Onsager's bound for 31 ions in an anisotropic harmonic trap

31 classical point ions move in three dimensions: 15 of kind A (charge q = 1), 12 of kind B (charge q = 2) and 4 of kind C (charge q = 3). A pair at distance r has the energy qq′/r, and the trap gives each particle q(x² + y² + 2z²)/2. Enclose the lowest energy E₀.

Bounds are rounded outwards (lower ones down, upper ones up), and the balanced spring constants down. Gaps come from the printed bounds.

Onsager's idea is to smear each charge over a ball of radius a. By Newton's theorem that can only lower the repulsions, and it adds the self-energy 3q²/(5a). The result is a charged fluid, whose energy is convex in its density, so it can't lie below the fluid's equilibrium.

The fluid. A uniform ellipsoid with charge Q = 51 cancels the trap if its semi-axes have the product 3Q/4 = 153/4 and its depolarizing factors are 1/4, 1/4 and 1/2. The semi-axes X, Y, Z = 4.11015, 4.11015, 2.26421 balance spring constants of 0.99999, 0.99999, 1.99999, just below the true ones, which keeps the bound valid. Its energy is 0.9Q² R_F(X², Y², Z²) = 2340.9 × 0.287843 ≈ 673.81, with Carlson's elliptic integral.

Smearing also raises a particle's trap energy by (2/5)qa². The two costs are least at a³ = (3/4)q, when the ball has the fluid's density, and then total 0.9q²/a. The table uses the unrounded a.
kind | a | cost each | cost in all
A | 0.9086 | 0.99058 | 14.86
B | 1.1447 | 3.14489 | 37.74
C | 1.3104 | 6.18146 | 24.73
Subtracting 77.33 gives E₀ ≥ 596.48.

The best of 300 numerical descents gives 596.48 ≤ E₀ ≤ 597.74. Smearing adds 12.89 to each of its second moments Σqx², which the table compares with the fluid's.
axis | fluid's edge | farthest particle | fluid's moment | crystal's | smeared crystal's
x | 4.11 | 3.08 | 172.3 | 159.8 | 172.7
y | 4.11 | 3.41 | 172.3 | 160.0 | 172.9
z | 2.26 | 1.46 | 52.29 | 39.32 | 52.21

Overlapping balls account for 11.6% of the gap (uncertified, from unrounded values): 12 AA pairs within 1.82, the closest at 1.42 (0.9%); 44 AB pairs within 2.05, the closest at 1.65 (3.0%); 15 AC pairs within 2.22, the closest at 1.78 (2.5%); 16 BB pairs within 2.29, the closest at 1.94 (1.4%); 12 BC pairs within 2.46, the closest at 2.00 (3.6%) and 1 CC pair within 2.62, the closest at 2.28 (0.2%). The rest is the smeared crystal's energy above the fluid's. Relative to the correlation energy, 76.07, by which the crystal undercuts the 673.81 of the fluid, the gap is 1.7%. Other shapes, each at its best size, do no better:
smearing | lower bound | gap
hollow spheres | 592.62 | 6.7%
Gaussian clouds | 593.86 | 5.1%
balls of one radius, 1.133 | 595.19 | 3.4%

By the virial theorem the trap holds a third of E₀, so in any ground state its energy is between 198.82 and 199.25.